Heisenberg square-lattice fragment of seven spins with a staggered mode

With Pauli matrices X, Y, Z, and no cut-off on the quanta, whose energy is the unit,
H = h + a†a + gV(a + a†), g = 0.2,
h = X₁X₂ + Y₁Y₂ + Z₁Z₂ + X₂X₃ + Y₂Y₃ + Z₂Z₃ + X₂X₇ + Y₂Y₇ + Z₂Z₇ + X₃X₄ + Y₃Y₄ + Z₃Z₄ + X₄X₅ + Y₄Y₅ + Z₄Z₅ + X₄X₇ + Y₄Y₇ + Z₄Z₇ + X₅X₆ + Y₅Y₆ + Z₅Z₆ + X₆X₇ + Y₆Y₇ + Z₆Z₇,
V = Z₁ − Z₂ + Z₃ − Z₄ + Z₅ − Z₆ + Z₇.
Enclose the lowest energy E.

Bounds are rounded outwards (lower ones down, upper ones up). Gaps come from the printed numbers.

h has the lowest level −13.409. With |A|² = A†A, dropping |a + gV|² leaves h − 0.04V² ≥ −14.403, where
V² = 7 − 2(Z₁Z₂ − Z₁Z₃ + Z₁Z₄ − Z₁Z₅ + Z₁Z₆ − Z₁Z₇ + Z₂Z₃ − Z₂Z₄ + Z₂Z₅ − Z₂Z₆ + Z₂Z₇ + Z₃Z₄ − Z₃Z₅ + Z₃Z₆ − Z₃Z₇ + Z₄Z₅ − Z₄Z₆ + Z₄Z₇ + Z₅Z₆ − Z₅Z₇ + Z₆Z₇).
The bound ignores the commutators
C = [h, V] = 4i(X₁Y₂ − Y₁X₂ − X₂Y₃ + Y₂X₃ − X₂Y₇ + Y₂X₇ + X₃Y₄ − Y₃X₄ − X₄Y₅ + Y₄X₅ − X₄Y₇ + Y₄X₇ + X₅Y₆ − Y₅X₆ − X₆Y₇ + Y₆X₇),
D = [V, C] = −16(X₁X₂ + Y₁Y₂ + X₂X₃ + Y₂Y₃ + X₂X₇ + Y₂Y₇ + X₃X₄ + Y₃Y₄ + X₄X₅ + Y₄Y₅ + X₄X₇ + Y₄Y₇ + X₅X₆ + Y₅Y₆ + X₆X₇ + Y₆Y₇),
C†C = 256 − 32(Z₁Z₂ − X₁X₃ − Y₁Y₃ − X₁X₇ − Y₁Y₇ + Z₂Z₃ − X₂X₆ − Y₂Y₆ + Z₂Z₇ + Z₃Z₄ − X₃X₅ − Y₃Y₅ + Z₄Z₅ + Z₄Z₇ + Z₅Z₆ + Z₆Z₇) + 64(X₂X₄ + Y₂Y₄ + X₃X₇ + Y₃Y₇ + X₄X₆ + Y₄Y₆ + X₅X₇ + Y₅Y₇) + 32(X₁Y₂X₃Y₄ − X₁Y₂Y₃X₄ − Y₁X₂X₃Y₄ + Y₁X₂Y₃X₄ − X₁Y₂X₄Y₅ + X₁Y₂Y₄X₅ + Y₁X₂X₄Y₅ − Y₁X₂Y₄X₅ − X₁Y₂X₄Y₇ + X₁Y₂Y₄X₇ + Y₁X₂X₄Y₇ − Y₁X₂Y₄X₇ + X₁Y₂X₅Y₆ − X₁Y₂Y₅X₆ − Y₁X₂X₅Y₆ + Y₁X₂Y₅X₆ − X₁Y₂X₆Y₇ + X₁Y₂Y₆X₇ + Y₁X₂X₆Y₇ − Y₁X₂Y₆X₇ + X₂Y₃X₄Y₅ − X₂Y₃Y₄X₅ − Y₂X₃X₄Y₅ + Y₂X₃Y₄X₅ − X₂X₃Y₄Y₇ − X₂Y₃Y₄X₇ − Y₂X₃X₄Y₇ − Y₂Y₃X₄X₇ − X₂Y₃X₅Y₆ + X₂Y₃Y₅X₆ + Y₂X₃X₅Y₆ − Y₂X₃Y₅X₆ + X₂Y₃X₆Y₇ − X₂Y₃Y₆X₇ − Y₂X₃X₆Y₇ + Y₂X₃Y₆X₇ + X₂X₄Y₅Y₇ − X₂Y₄X₅Y₇ − Y₂X₄Y₅X₇ + Y₂Y₄X₅X₇ − X₂X₅Y₆Y₇ + X₂Y₅X₆Y₇ + Y₂X₅Y₆X₇ − Y₂Y₅X₆X₇ + X₃Y₄X₅Y₆ − X₃Y₄Y₅X₆ − Y₃X₄X₅Y₆ + Y₃X₄Y₅X₆ − X₃Y₄X₆Y₇ + X₃Y₄Y₆X₇ + Y₃X₄X₆Y₇ − Y₃X₄Y₆X₇ − X₄X₅Y₆Y₇ − X₄Y₅Y₆X₇ − Y₄X₅X₆Y₇ − Y₄Y₅X₆X₇) + 64(X₂Y₃X₄Y₇ + Y₂X₃Y₄X₇ + X₄Y₅X₆Y₇ + Y₄X₅Y₆X₇).

Eigenstates have ⟨[H, Va]⟩ = ⟨(C − V)a − gV²⟩ = 0. Adding cg times this and its adjoint turns the square into |a + g(1 − c)V − gcC|², and leaves h − g²[(1 + c²)V² − c(1 − c)D + c²C†C]. Its lowest level, a lower bound on E for any c, is at least −14.265 at c = 0.03, −14.195 at 0.05, −14.095 at 0.1, −14.111 at 0.15 and −14.262 at 0.2 (near the best of eleven values tried, 40 ms in all). For c = 0.1 the operator is
h − 0.0404V² + 0.0036D − 0.0004C†C.

The adiabatic bound works with the coordinate q = (a + a†)/2 instead. The zero-point energy of an oscillator of frequency κ gives a†a ≥ (1 − κ²)q² − (1 − κ)/2, and what is left can be minimized at each q. The lowest level of h + 0.4qV is concave in q, so it lies above its chords, and its slope is at most 2.8 in size. At q = 0, ±0.2, …, ±1.6 it is at least −13.409, −13.638, −13.909, −14.215, −14.55, −14.91, −15.291, −15.689, −16.102. With κ = 0.25 the worst piece is −13.11 − 1.8q + 0.9375q² − 0.375, at q ≈ 0.960, so E ≥ −14.349. A finer and wider grid gives −14.348 at κ = 0.25, and a coherent state at q = 0.9 gives E ≤ −13.916.

Ritz gives −13.746 with 1 quantum, −13.892 with 2, −13.9770 with 4 and −13.986515 with 8. From below, E ≥ x if every 128×128 pivot Fₙ = h + n − x − (n + 1)g²VFₙ₊₁⁻¹V is positive, where a completed square shows Fₙ ≥ n/2 for large n. With that and Ritz at 21 quanta, E is in [−13.9865305, −13.9865304] (0.3 s). Relative to the shift from h's level (≈ 0.578) the gaps are 72% (square), 19% (commutator) and 63% (adiabatic).

uncertified means | h | V² | D | C†C
lowest level at c = 0 | −13.31 | 27.44 | 131.10 | 356.85
at c = 0.1 | −13.24 | 28.83 | 127.16 | 369.74
Ritz state, with ⟨a†a⟩ ≈ 0.75 | −13.11 | 29.54 | 123.89 | 414.83

As g varies, with the lower bounds on the left:
g | square | commutator (c) | adiabatic (κ) | E | coherent state
0.05 | −13.466 | −13.443 (0.15) | −13.553 (0.85) | [−13.434, −13.433] | −13.426
0.1 | −13.639 | −13.549 (0.15) | −13.736 (0.65) | [−13.515, −13.514] | −13.486
0.15 | −13.943 | −13.754 (0.15) | −13.981 (0.45) | [−13.680, −13.679] | −13.623
0.2 | −14.403 | −14.095 (0.1) | −14.348 (0.25) | [−13.987, −13.986] | −13.916
0.3 | −15.935 | −15.476 (0.1) | −15.801 (0.1) | [−15.367, −15.366] | −15.318
0.4 | −18.522 | −18.090 (0.05) | −18.470 (0.05) | [−18.005, −18.004] | −17.976